Ising model on the compressed body-centred tetragonal lattice, with J₁, J₂, J₄, W and h

The infinite compressed body-centred tetragonal lattice consists of the integer points (x, y, z) with all three coordinates even or all odd, with metric R² = 2x² + 2y² + z². Each site has a spin σ = ±1, and H = Σ J σᵢσⱼ + Σ W σᵢσⱼσₖ − Σ h σᵢ, counting each pair once, with couplings labelled by symmetry class. W acts on every image of the triangle (0,0,0), (2,0,0), (1,1,1) (8 per site).

class | R² | example | pairs per site
1 | 4 | (0,0,0) to (0,0,2) | 1
2 | 5 | (0,0,0) to (1,1,1) | 4
4 | 12 | (0,0,0) to (2,0,2) | 4

Bound the ground-state energy per site, E₀, for (J₁, J₂, J₄, W, h) = (4, 3, −1, 1, 20), (4, 1, 1, −1, 7) and (20, 7, −10, −6, 1).

With spatial averages M = ⟨σ⟩, C = ⟨σᵢσⱼ⟩ and T = ⟨σᵢσⱼσₖ⟩, the energy per site is E = J₁C₁ + 4J₂C₂ + 4J₄C₄ + 8WT − hM. An inequality that holds in every state of a small cluster can be averaged over all the cluster's symmetry images. That makes it a linear constraint on these moments in any configuration, periodic or not. Below, a, b, c, … are the values on a cluster's sites, in order, and brackets give the classes of their pairs. Each step adds a constraint that the last optimum violates, and minimizes E again. The steps were picked from a wider search, with the final certificate known.

For (4, 3, −1, 1, 20), E = −20M + 4C₁ + 12C₂ − 4C₄ + 8T. Term by term, E ≥ −48 at the moments (M, C₁, C₂, C₄, T) = (1, −1, −1, 1, −1).
On the pair a (0,0,0), b (1,1,1) [in class 2], L₁ = ⟨(1−a)(1−b)⟩ = 1 − 2M + C₂ ≥ 0. It was −2 at the last optimum; now linear programming gives E ≥ −28 at (0, −1, −1, 1, −1).
On the triangle a (0,0,0), b (1,1,1), c (0,0,2) [ac in class 1; ab, bc in 2], ⟨(a+b+c)²⟩ = 3 + 2C₁ + 4C₂ ≥ 1, as the sum is odd, so L₂ = 1 + C₁ + 2C₂ ≥ 0. It was −2; now E ≥ −26 at (1/2, −1, 0, 1, −1).
On (0,0,0), (0,0,2) [in class 1], L₃ = ⟨(1−a)(1−b)⟩ = 1 − 2M + C₁ ≥ 0. It was −1; now E ≥ −24 at (1/3, −1/3, −1/3, 1, −1).
On the tetrahedron a (0,0,0), b (2,0,0), c (1,−1,1), d (1,1,1), add these lines, whose means follow the arrows:
  ac + ad + bc + bd → 4C₂
  2(abc + abd + acd + bcd) → 8T
Over 2⁴ states the least sum is −4, so L₄ = 1 + C₂ + 2T ≥ 0. It was −4/3; now E ≥ −56/3 at (1/3, −1/3, −1/3, 1, −1/3).
On the tetrahedron a (1,1,−1), b (0,0,0), c (2,0,0), d (1,1,1), add:
  −(a + d) → −2M
  2ad → 2C₁
  ab + ac + bd + cd → 4C₂
  abc + bcd → 2T
Over 2⁴ states the least sum is −2, so L₅ = 1 − M + C₁ + 2C₂ + T ≥ 0. It was −2/3; now E ≥ −18 at (1/2, 0, 0, 1, −1/2).
The certificate is E + 18 = (13/2)L₁ + 3L₃ + (7/2)L₄ + L₅ + 4(1 − C₄), in which no term is negative. From above, a search of periodic cells suggests σ = −1 only where x + y + z ≡ 0 mod 4 (4-site cell). Per cell 2 of 4, 8 of 16 and 0 of 16 pairs are antiparallel, which matches the optimum, so E₀ = −18.
Relative to the ordering energy (a uniformly random configuration’s energy minus this one’s), 18, the gap went 167%, 56%, 44%, 33%, 3.7%, 0, and dropping one constraint reopens it to 48% (L₁), 33% (L₃), 16% (L₄) or 3.7% (L₅). For general couplings the multipliers are (8J₂ + 3h − 6J₁ − 8W)/8 on L₁, (2J₁ − 8J₂ + 8W + h)/4 on L₃, (40W + h − 2J₁ − 8J₂)/8 on L₄, (2J₁ + 8J₂ − 8W − h)/4 on L₅ and −4J₄ on (1 − C₄). Varying h alone, the proof holds for 8 ≤ h ≤ 24. Below 8 the structure is beaten by σ = −1 only where x ≡ 0 mod 2 (2-site cell), with moments (0, 1, −1, 1, 0).

For (4, 1, 1, −1, 7), E = −7M + 4C₁ + 4C₂ + 4C₄ − 8T. With L₁ to L₅, E ≥ −17 at (1/3, −1/3, −1/3, −1, 1).
On (0,0,0), (2,0,2) [in class 4], L₆ = ⟨(1−a)(1−b)⟩ = 1 − 2M + C₄ ≥ 0. It was −2/3; now E ≥ −16 at (0, −1, 0, −1, 1).
On the rhombus a (1,−1,−1), b (0,0,0), c (2,0,0), d (1,1,1), add:
  ad → C₄
  −(abc + bcd) → −2T
Over 2⁴ states the least sum is −1, so L₇ = 1 + C₄ − 2T ≥ 0. It was −2; now E ≥ −9 at (1/3, −1/3, −1/3, −1/3, 1/3).
The certificate is E + 9 = L₁ + (3/2)L₂ + (5/2)L₃ + 4L₇. Take σ = −1 only where z ≡ 0 mod 3 (3-site cell). Per cell 2 of 3, 8 of 12 and 8 of 12 pairs are antiparallel, which matches the optimum, so E₀ = −9.
Relative to the ordering energy, 9, the gap went 89%, 78%, 0, and dropping one constraint reopens it to 22% (L₁), 13% (L₂), 28% (L₃) or 78% (L₇). The simpler choice of σ = +1 everywhere has moments (1, 1, 1, 1, 1), so the certificate's nonzero term is L₂ = 4, and it lies (3/2)·4 = 6 above the lower bound.

For (20, 7, −10, −6, 1), E = −M + 20C₁ + 28C₂ − 40C₄ − 48T. With L₁ to L₇, E ≥ −108 at (0, −1, 0, 1, 1).
On the sites of L₄, add:
  ac + ad + bc + bd → 4C₂
  −2(abc + abd + acd + bcd) → −8T
Over 2⁴ states the least sum is −4, so L₈ = 1 + C₂ − 2T ≥ 0. It was −1; now E ≥ −84 at (0, −1, 0, 1, 1/2).
On the sites of L₅, add:
  ad → C₁
  −(abc + bcd) → −2T
Over 2⁴ states the least sum is −1, so L₉ = 1 + C₁ − 2T ≥ 0. It was −1; now E ≥ −217/3 at (1/3, −1/3, −1/3, 1, 1/3).
On the tetrahedron a (0,0,0), b (2,0,0), c (1,1,1), d (0,0,2), add:
  −(a + c + d) → −3M
  ad → C₁
  ac + cd → 2C₂
  −bd → −C₄
  −abc → −T
Over 2⁴ states the least sum is −2, so L₁₀ = 2 − 3M + C₁ + 2C₂ − C₄ − T ≥ 0. It was −4/3; now E ≥ −647/9 at (−1/9, −1/3, −1/3, 1, 1/3).
On the sites of L₅, add:
  a + d → 2M
  2ad → 2C₁
  ab + ac + bd + cd → 4C₂
  −(abc + bcd) → −2T
Over 2⁴ states the least sum is −2, so L₁₁ = 1 + M + C₁ + 2C₂ − T ≥ 0. It was −4/9; now E ≥ −344/5 at (0, −1/5, −1/5, 1, 2/5).
On a (0,0,0), b (2,0,0), c (1,−1,1), d (1,1,1), e (0,0,2), add:
  −(c + d) → −2M
  2ae → 2C₁
  ac + ad + bc + bd → 4C₂
  −2be → −2C₄
  −(abc + abd) − 2(acd + bcd) → −6T
Over 2⁵ states the least sum is −4, so L₁₂ = 2 − M + C₁ + 2C₂ − C₄ − 3T ≥ 0. It was −4/5; now E ≥ −127/2 at (−1/2, 0, 0, 1, 1/2).
The certificate is E + 127/2 = (7/2)L₈ + (31/4)L₉ + (45/8)L₁₁ + (53/8)L₁₂ + (267/8)(1 − C₄). Take σ = +1 only where x + y + z ≡ 0 mod 4 (4-site cell). Per cell 2 of 4, 8 of 16 and 0 of 16 pairs are antiparallel, which matches the optimum, so E₀ = −127/2.
Relative to the ordering energy, 127/2, the gap went 70%, 32%, 14%, 13%, 8.3%, 0, and dropping one constraint reopens it to 5.5% (L₈), 24% (L₉), 12% (L₁₁) or 8.3% (L₁₂). For general couplings the multipliers are (−2J₁ − 8W − h)/2 on L₈, (2J₁ − 8J₂ − 8W − h)/4 on L₉, (2J₁ + 8J₂ + 8W − 3h)/8 on L₁₁, (2J₁ + 8J₂ + 8W + 5h)/8 on L₁₂ and (−2J₁ − 8J₂ − 32J₄ − 8W − 5h)/8 on (1 − C₄). Varying h alone, the proof holds for −48/5 ≤ h ≤ 8.

The searches whose results were kept took 1 s.